Random springs in a harmonic lattice of corner-sharing octahedra: the zero-point energy

Atoms of mass 1 on the infinite lattice of corner-sharing octahedra (the anion sites of a cubic perovskite) have one displacement x each. A site has 8 neighbours. A bond costs ½K(x_i − x_j)², with K = 1. Independently, with probability 1/3, each bond has its stiffness multiplied by 4.
Bound the quantum ground-state energy per atom, e, with ħ = 1.

Bounds and ranges, including those in percent, are rounded outwards (lower ends down, upper ends up). Gaps and other percentages come from the printed bounds.

Let ξ = 1 or 4 be the factor on a bond's stiffness, so that ξ_k = ⟨ξᵏ⟩ = 2, 6, 22, 86, 342. With D the force-constant matrix in mass-weighted coordinates, e = ½ tr √D per atom. This is 1.38419 to 1.38423 if every ξ = 1, and 2.76838 to 2.76845 if every ξ = 4. It is jointly concave in the ξ's and, as a trace norm, jointly convex in their square roots. By Jensen's inequality, the uniform crystal with ξ = 2 gives e ≤ 1.958, and that with ξ = 16/9 = ⟨√ξ⟩² gives e ≥ 1.845. The latter is also the energy of two pure domains, up to rounding.

At most μ₀ = 1 mode per atom can have ω > 0. The moments μ_k = tr Dᵏ per atom are sums over closed walks on the springs. Staying on one has the weight K(1/m_i + 1/m_j), and stepping to another at the same atom ±K/m. Using one bond j times brings a factor ξ_j:
μ₁ = 8ξ₁ = 16
μ₂ = 16ξ₂ + 56ξ₁² = 320
μ₃ = 32ξ₃ + 336ξ₁ξ₂ + 320ξ₁³ = 7296
μ₄ = 64ξ₄ + 896ξ₁ξ₃ + 504ξ₂² + 4016ξ₁²ξ₂ + 1344ξ₁⁴ = 180960
μ₅ = 128ξ₅ + 2240ξ₁ξ₄ + 2800ξ₂ξ₃ + 13680ξ₁²ξ₃ + 15280ξ₁ξ₂² + 32640ξ₁³ξ₂ + 2720ξ₁⁵ = 4756416

Now 2e sums ω over the modes, and μ_k sums ω²ᵏ. By Hölder's inequality, e ≤ ½√(μ₀μ₁) ≤ 2.0000 and e ≥ ½√(μ₁³/μ₂) ≥ 1.7888. Polynomials that are nonnegative for ω ≥ 0 and have no odd power beyond ω, summed over the modes, do better:
(ω − 3)²(ω − 5)²(ω² + 16ω + 79) = ω⁶ − 83ω⁴ + 3811ω² − 15360ω + 17775 ≥ 0, so 30720e ≤ 17775μ₀ + 3811μ₁ − 83μ₂ + μ₃, or e ≤ 1.9365.
ω(ω − 4)²(ω − 5)²(101ω³ + 1818ω² + 11821ω + 29160) = 101ω⁸ − 8682ω⁶ + 291381ω⁴ − 5769200ω² + 11664000ω ≥ 0, so 23328000e ≥ 5769200μ₁ − 291381μ₂ + 8682μ₃ − 101μ₄, or e ≥ 1.8918.

Such polynomials with n double roots need the moments up to μ_2n, and the best roots are Gauss nodes. The moments are exact, from an expansion in the fluctuations of ξ with the listed number of terms.
n | μ_2n/μ_(2n−1) | terms | e ≥ | e ≤ | gap/upper bound | seconds from n − 1 to n
2 | 24.8 | 411 | 1.8982 | 1.9365 | 2.0% | 0.003
3 | 27.4 | 6495 | 1.9181 | 1.9300 | 0.62% | 0.01
4 | 29.1 | 99195 | 1.9235 | 1.9285 | 0.26% | 0.3
5 | 30.3 | 1486207 | 1.92551 | 1.92793 | 0.13% | 6
In all, 1.92551 ≤ e ≤ 1.92793.

The random mixture lies 4.3% to 4.5% above two pure domains. At other probabilities, with n = 4:
probability | μ₁ | μ₂ | e ≥ | e ≤ | excess over domains
0.1 | 10.4 | 134.64 | 1.5548 | 1.5594 | 2.1% to 2.5%
0.25 | 14 | 247.5 | 1.7972 | 1.8023 | 3.8% to 4.2%
0.5 | 20 | 486 | 2.1597 | 2.1642 | 4.0% to 4.3%
0.75 | 26 | 787.5 | 2.4793 | 2.4829 | 2.3% to 2.6%
0.9 | 29.6 | 998.64 | 2.6548 | 2.6580 | 0.9% to 1.1%